Ising trimerized chain, with J₁, J₂, J₃, J₄, J₅ and h

Each cell of an infinite trimerized chain has spins a, b and c, each ±1. A prime marks a spin of the previous cell. The energy is the sum over cells of w = J₁(ab + bc) + J₂ac′ + J₃ac + J₄(ab′ + bc′) + J₅abc − h(a + b + c). Bound the least energy per cell, E₀, over all sequences, for (J₁, J₂, J₃, J₄, J₅, h) = (4, 1, 5, 6, −4, 5), (1, 2, −2, 1, −1, 3) and (5, 2, −1, −3, 2, 3).

A sequence is a walk v → v′ on 8 states, the last cell, and w(x) is the cost of appending x. For any function u, u(v′) − u(v) telescopes, so E₀ ≥ min [w + u(v′) − u(v)] over all steps. Any cycle's mean cost is an upper bound, and the best u reaches the minimum mean cycle.

For (4, 1, 5, 6, −4, 5), no step is cheaper than appending +++ to +−−, so E₀ ≥ 8 − 1 + 5 − 12 − 4 − 15 = −19. Let fₖ(v) = min [w + fₖ₋₁(v′)], with f₀ = 0, be the least cost of k steps from v.

v | w(+++) | w(++−) | w(+−+) | w(+−−) | w(−++) | w(−+−) | w(−−+) | w(−−−) | f₁ | f₂ | f₃ | f₄
+++ | 7 | 7 | −3 | −3 | −7 | −3 | −17 | 19 | −17 | −32 | −51 | −68
++− | −7 | −7 | 7 | 7 | −17 | −13 | −3 | 33 | −17 | −34 | −49 | −68
+−+ | −5 | −5 | −15 | −15 | 5 | 9 | −5 | 31 | −15 | −34 | −51 | −68
+−− | −19 | −19 | −5 | −5 | −5 | −1 | 9 | 45 | −19 | −36 | −53 | −70
−++ | 7 | 7 | −3 | −3 | −7 | −3 | −17 | 19 | −17 | −32 | −51 | −68
−+− | −7 | −7 | 7 | 7 | −17 | −13 | −3 | 33 | −17 | −34 | −49 | −68
−−+ | −5 | −5 | −15 | −15 | 5 | 9 | −5 | 31 | −15 | −34 | −51 | −68
−−− | −19 | −19 | −5 | −5 | −5 | −1 | 9 | 45 | −19 | −36 | −53 | −70

Cutting the walk into free pieces of k steps gives E₀ ≥ min fₖ/k = −19, −18, −53/3, −35/2. Karp's algorithm finds the cycle (+++ −−+ +−−), which gives E₀ ≤ −17, leaving gaps of 3.2%, 1.6%, 1.1%, 0.81%. Gaps are relative to the full range of the energy per cell, from the minimum to the maximum mean cycle, 62. Take u = min [fₖ + 17k] over k = 0 to 4. Then no excess Δ = w + u(v′) − u(v) + 17 is negative:

v | u | Δ(+++) | Δ(++−) | Δ(+−+) | Δ(+−−) | Δ(−++) | Δ(−+−) | Δ(−−+) | Δ(−−−)
+++ | 0 | 24 | 24 | 14 | 12 | 10 | 14 | 0 | 34
++− | 0 | 10 | 10 | 24 | 22 | 0 | 4 | 14 | 48
+−+ | 0 | 12 | 12 | 2 | 0 | 22 | 26 | 12 | 46
+−− | −2 | 0 | 0 | 14 | 12 | 14 | 18 | 28 | 62
−++ | 0 | 24 | 24 | 14 | 12 | 10 | 14 | 0 | 34
−+− | 0 | 10 | 10 | 24 | 22 | 0 | 4 | 14 | 48
−−+ | 0 | 12 | 12 | 2 | 0 | 22 | 26 | 12 | 46
−−− | −2 | 0 | 0 | 14 | 12 | 14 | 18 | 28 | 62

Δ vanishes along +−− → +++ → −−+ → +−−, which repeats (+++ −−+ +−−), so E₀ = (2J₁ − J₂ − J₃ − 6J₄ + 3J₅ − h)/3 = −17. Other cycles, such as (++− −++ −−+ +−−), have no excess either. In all, 6 steps on 5 states lie on such cycles. The largest eigenvalue of their adjacency matrix is the root 1.2207 of x⁴ − x − 1, whose logarithm, 0.199, is the residual entropy per cell. Now vary h ≥ 0 alone. As E₀ is concave, certificates at the crossings and limits (not shown) prove the whole table.

a ground state | E₀ | range
(−+−) | h − 18 | 0 ≤ h ≤ 1
(++− −++ −−+ +−−) | −17 | 1 ≤ h ≤ 5
(+++ −−+ +−−) | (−46 − h)/3 | 5 ≤ h ≤ 8
(+−+) | −10 − h | 8 ≤ h ≤ 16
(+++) | 22 − 3h | h ≥ 16

For (1, 2, −2, 1, −1, 3), no step is cheaper than appending +++ to +−−, so E₀ ≥ 2 − 2 − 2 − 2 − 1 − 9 = −14.

v | w(+++) | w(++−) | w(+−+) | w(+−−) | w(−++) | w(−+−) | w(−−+) | w(−−−) | f₁ | f₂ | f₃ | f₄
+++ | −6 | 4 | −4 | 6 | −2 | −4 | 0 | 6 | −6 | −16 | −22 | −32
++− | −12 | −2 | −6 | 4 | 0 | −2 | 6 | 12 | −12 | −18 | −28 | −34
+−+ | −8 | 2 | −6 | 4 | 0 | −2 | 2 | 8 | −8 | −14 | −24 | −30
+−− | −14 | −4 | −8 | 2 | 2 | 0 | 8 | 14 | −14 | −20 | −30 | −36
−++ | −6 | 4 | −4 | 6 | −2 | −4 | 0 | 6 | −6 | −16 | −22 | −32
−+− | −12 | −2 | −6 | 4 | 0 | −2 | 6 | 12 | −12 | −18 | −28 | −34
−−+ | −8 | 2 | −6 | 4 | 0 | −2 | 2 | 8 | −8 | −14 | −24 | −30
−−− | −14 | −4 | −8 | 2 | 2 | 0 | 8 | 14 | −14 | −20 | −30 | −36

So E₀ ≥ min fₖ/k = −14, −10, −10, −9. Karp's algorithm finds the cycle (+++ −+−), which gives E₀ ≤ −8, leaving gaps of 27%, 9.1%, 9.1%, 4.5%. Gaps are relative to the full range, 22. Take u = min [fₖ + 8k] over k = 0 to 4. Then no excess Δ = w + u(v′) − u(v) + 8 is negative:

v | u | Δ(+++) | Δ(++−) | Δ(+−+) | Δ(+−−) | Δ(−++) | Δ(−+−) | Δ(−−+) | Δ(−−−)
+++ | 0 | 2 | 8 | 4 | 8 | 6 | 0 | 8 | 8
++− | −4 | 0 | 6 | 6 | 10 | 12 | 6 | 18 | 18
+−+ | 0 | 0 | 6 | 2 | 6 | 8 | 2 | 10 | 10
+−− | −6 | 0 | 6 | 6 | 10 | 16 | 10 | 22 | 22
−++ | 0 | 2 | 8 | 4 | 8 | 6 | 0 | 8 | 8
−+− | −4 | 0 | 6 | 6 | 10 | 12 | 6 | 18 | 18
−−+ | 0 | 0 | 6 | 2 | 6 | 8 | 2 | 10 | 10
−−− | −6 | 0 | 6 | 6 | 10 | 16 | 10 | 22 | 22

Δ vanishes along −+− → +++ → −+−, which repeats (+++ −+−), so E₀ = J₃ + J₅ − J₂ − h = −8. No other cycle ties. A cheapest fault, …(+++ −+−) +++ +++ −+− (+++ −+−)…, pays 2 on +++ → +++. Now vary J₄ alone.

a ground state | E₀ | range
(+++) | 2J₄ − 8 | J₄ ≤ 0
(+++ −+−) | −8 | 0 ≤ J₄ ≤ 2
(+−+) | −4 − 2J₄ | J₄ ≥ 2

For (5, 2, −1, −3, 2, 3), no step is cheaper than appending +−+ to ++−, so E₀ ≥ −10 − 2 − 1 − 6 − 2 − 3 = −24.

v | w(+++) | w(++−) | w(+−+) | w(+−−) | w(−++) | w(−+−) | w(−−+) | w(−−−) | f₁ | f₂ | f₃ | f₄
+++ | −2 | −8 | −14 | 8 | −6 | −8 | 10 | 20 | −14 | −32 | −52 | −70
++− | 0 | −6 | −24 | −2 | 4 | 2 | 8 | 18 | −24 | −38 | −62 | −76
+−+ | 4 | −2 | −8 | 14 | −12 | −14 | 4 | 14 | −14 | −38 | −52 | −76
+−− | 6 | 0 | −18 | 4 | −2 | −4 | 2 | 12 | −18 | −32 | −56 | −70
−++ | −2 | −8 | −14 | 8 | −6 | −8 | 10 | 20 | −14 | −32 | −52 | −70
−+− | 0 | −6 | −24 | −2 | 4 | 2 | 8 | 18 | −24 | −38 | −62 | −76
−−+ | 4 | −2 | −8 | 14 | −12 | −14 | 4 | 14 | −14 | −38 | −52 | −76
−−− | 6 | 0 | −18 | 4 | −2 | −4 | 2 | 12 | −18 | −32 | −56 | −70

So E₀ ≥ min fₖ/k = −24, −19, −62/3, −19. Karp's algorithm finds the cycle (+−+ −+−), which gives E₀ ≤ −19, leaving gaps of 16%, 0, 5.2%, 0. Gaps are relative to the full range, 32. Take u = min [fₖ + 19k] over k = 0 to 4. Then no excess Δ = w + u(v′) − u(v) + 19 is negative:

v | u | Δ(+++) | Δ(++−) | Δ(+−+) | Δ(+−−) | Δ(−++) | Δ(−+−) | Δ(−−+) | Δ(−−−)
+++ | 0 | 17 | 6 | 5 | 27 | 13 | 6 | 29 | 39
++− | −5 | 24 | 13 | 0 | 22 | 28 | 21 | 32 | 42
+−+ | 0 | 23 | 12 | 11 | 33 | 7 | 0 | 23 | 33
+−− | 0 | 25 | 14 | 1 | 23 | 17 | 10 | 21 | 31
−++ | 0 | 17 | 6 | 5 | 27 | 13 | 6 | 29 | 39
−+− | −5 | 24 | 13 | 0 | 22 | 28 | 21 | 32 | 42
−−+ | 0 | 23 | 12 | 11 | 33 | 7 | 0 | 23 | 33
−−− | 0 | 25 | 14 | 1 | 23 | 17 | 10 | 21 | 31

Δ vanishes along −+− → +−+ → −+−, which repeats (+−+ −+−), so E₀ = J₃ + 2J₄ − 2J₁ − J₂ = −19. No other cycle ties. A cheapest fault, …(+−+ −+−) +−+ +−+ −+− (+−+ −+−)…, pays 11 on +−+ → +−+. Now vary h ≥ 0 alone.

a ground state | E₀ | range
(+−+ −+−) | −19 | 0 ≤ h ≤ 22/3
(++− +−+ −++) | (−35 − 3h)/3 | 22/3 ≤ h ≤ 28/3
(+++) | 7 − 3h | h ≥ 28/3